Closed-form bounds for a C₂₁H₁₅ radical with four hexagons in the Hubbard model

The molecule is C₂₁H₁₅, with the SMILES [CH2]c1cc2ccc(-c3ccccc3)cc2c2ccccc12. Its 21 carbons, numbered in that order, have one π orbital each, and the 24 bonds are 1–2–…–13, 14–15–…–21, 2–21, 4–15, 7–14, 8–13 and 16–21. The Hamiltonian is H = −t Σ hᵢⱼ + U Σ nᵢ↑nᵢ↓, where hᵢⱼ = Σσ (c†ᵢσ cⱼσ + h.c.) hops along a bond. Here t = 1 and U = 8, so energies are in units of t.

We bracket E₀, the lowest energy of this finite lattice model with 21 π electrons, from the bond graph and its spectrum. Working figures are rounded, while bounds come from interval arithmetic.

Bounds are rounded outwards (lower ones down, upper ones up), and working figures to the nearest. Gaps and percentages come from the printed bounds.

The graph is bipartite, with the 11 atoms 1, 3, 5, 7, 9, 11, 13, 15, 17, 19 and 21 on one sublattice and 10 on the other, so by Lieb's theorem the ground state has spin 1/2. Its adjacency matrix A has one zero eigenvalue, and the others are ±x, where y = x² solves y¹⁰ − 24y⁹ + 242y⁸ − … + 236 = 0. So x = 2.49040, 2.20958, 1.90168, 1.67225, 1.41421, 1.25960, 1, 0.90600, 0.78210 and 0.69551. Dropping the repulsion gives E₀ ≥ −2Σx ≥ −28.663.

At half filling the repulsion equals 4Σ(nᵢ − 1)². Give each atom all of its repulsion and half of each hop. Its d neighbours act as one orbital with hopping √d/2, so that star's lowest energy is 2 − √(4 + d). With one of degree 1, 13 of degree 2 and seven of degree 3, E₀ ≥ −0.2361 − 13×0.4495 − 7×0.6458 = −10.6002.

Langer and Mattis's bound splits H − 42 by spin, into two copies of Tσ + 2Σsᵢ(nᵢσ − ½), where Tσ is one spin's hopping and sᵢ = 2nᵢ,−σ − 1 = ±1 is conserved. With s the diagonal matrix of those signs, each is at least −½tr√(A² + 4 − 2(As + sA)). Changing sign on one sublattice reverses only the last term, so by concavity it can be dropped:
E₀ ≥ 42 − tr√(A² + 4) ≈ 42 − 2(3.1941 + 2.9803 + 2.7598 + 2.6070 + 2.4495 + 2.3636 + 2.2361 + 2.1956 + 2.1475 + 2.1175) − 2 = −10.1020, and the certified bound is E₀ ≥ −10.102.

Counting closed walks avoids the eigenvalues. From tr A² = 48, Jensen's inequality gives E₀ ≥ 42 − 21√(16/7 + 4) ≥ −10.650. The graph has 24 bonds, 34 two-bond paths, 48 three-bond paths, seven three-armed stars and four 6-cycles, so tr A⁴ = 2×24 + 4×34 = 184 and tr A⁶ = 2×24 + 12×34 + 6×48 + 12×7 + 12×4 = 876. The Gauss rule with these moments of y = x² has nodes at the roots of 390y² − 2391y + 2048, 1.0294 and 5.1014, with weights 14.5209 and 6.4791. It can only overestimate √(y + 4), whose fourth derivative is negative, so E₀ ≥ −10.112, which recovers 98% of the 0.548 that Jensen lost.

For upper bounds, let the two spins fill the negative levels of −A with opposite staggered potentials ±Δ. At Δ = 3.7, with ω = √(x² + Δ²), each eigenvalue ±x contributes −x²/ω to the hopping energy and Δ/ω to the total staggered moment.

x | eigenvalues | ω | x²/ω | Δ/ω
2.49040 | 2 | 4.46006 | 1.39058 | 0.82959
2.20958 | 2 | 4.30955 | 1.13289 | 0.85856
1.90168 | 2 | 4.16009 | 0.86930 | 0.88940
1.67225 | 2 | 4.06035 | 0.68871 | 0.91125
1.41421 | 2 | 3.96106 | 0.50491 | 0.93409
1.25960 | 2 | 3.90853 | 0.40593 | 0.94665
1.00000 | 2 | 3.83275 | 0.26091 | 0.96536
0.90600 | 2 | 3.80931 | 0.21548 | 0.97130
0.78210 | 2 | 3.78176 | 0.16174 | 0.97838
0.69551 | 2 | 3.76480 | 0.12849 | 0.98279
0.00000 | 1 | 3.70000 | 0.00000 | 1.00000

The hopping energy is −11.51788, and the moment per atom is m = 0.930226. Each atom's double occupancy is (1 − mᵢ²)/4, and uneven moments only lower the total, so this spin-density wave's repulsion is at most 42(1 − m²) ≈ 5.65654, and E₀ ≤ −5.861. A self-consistent unrestricted determinant reaches −5.871, with |n↑ − n↓| = 0.97 (1), 0.94 (3, 5, 6, 9, 10, 11, 12, 13, 14, 17, 18, 19, 20) and 0.91 (2, 4, 7, 8, 15, 16, 21) on the atoms in brackets.

A product of singlets puts the six-electron ground state on the hexagons {4, 5, 6, 7, 14, 15}, {8, 9, 10, 11, 12, 13} and {16, 17, 18, 19, 20, 21} (at most −2.0481 each) and the two-electron one on 2–3 (4 − √20 = −0.4721), and leaves one electron on atom 1. The other five bonds average to zero, so E₀ ≤ −6.616.

With the product of singlets, −10.102 ≤ E₀ ≤ −6.616, a gap of 53% of that state's binding energy from separate atoms. Redoing the closed-form constructions at other U gives:

U | E₀ ≥ | ≤ spin-density wave | ≤ product of singlets | gap to the best of these
0.5 | −26.292 | −26.043 | −23.591 | 0.96%
1 | −24.174 | −23.431 | −21.364 | 3.2%
2 | −20.621 | −18.271 | −17.464 | 13%
4 | −15.596 | −11.021 | −11.834 | 32%
16 | −5.686 | −2.982 | −3.427 | 66%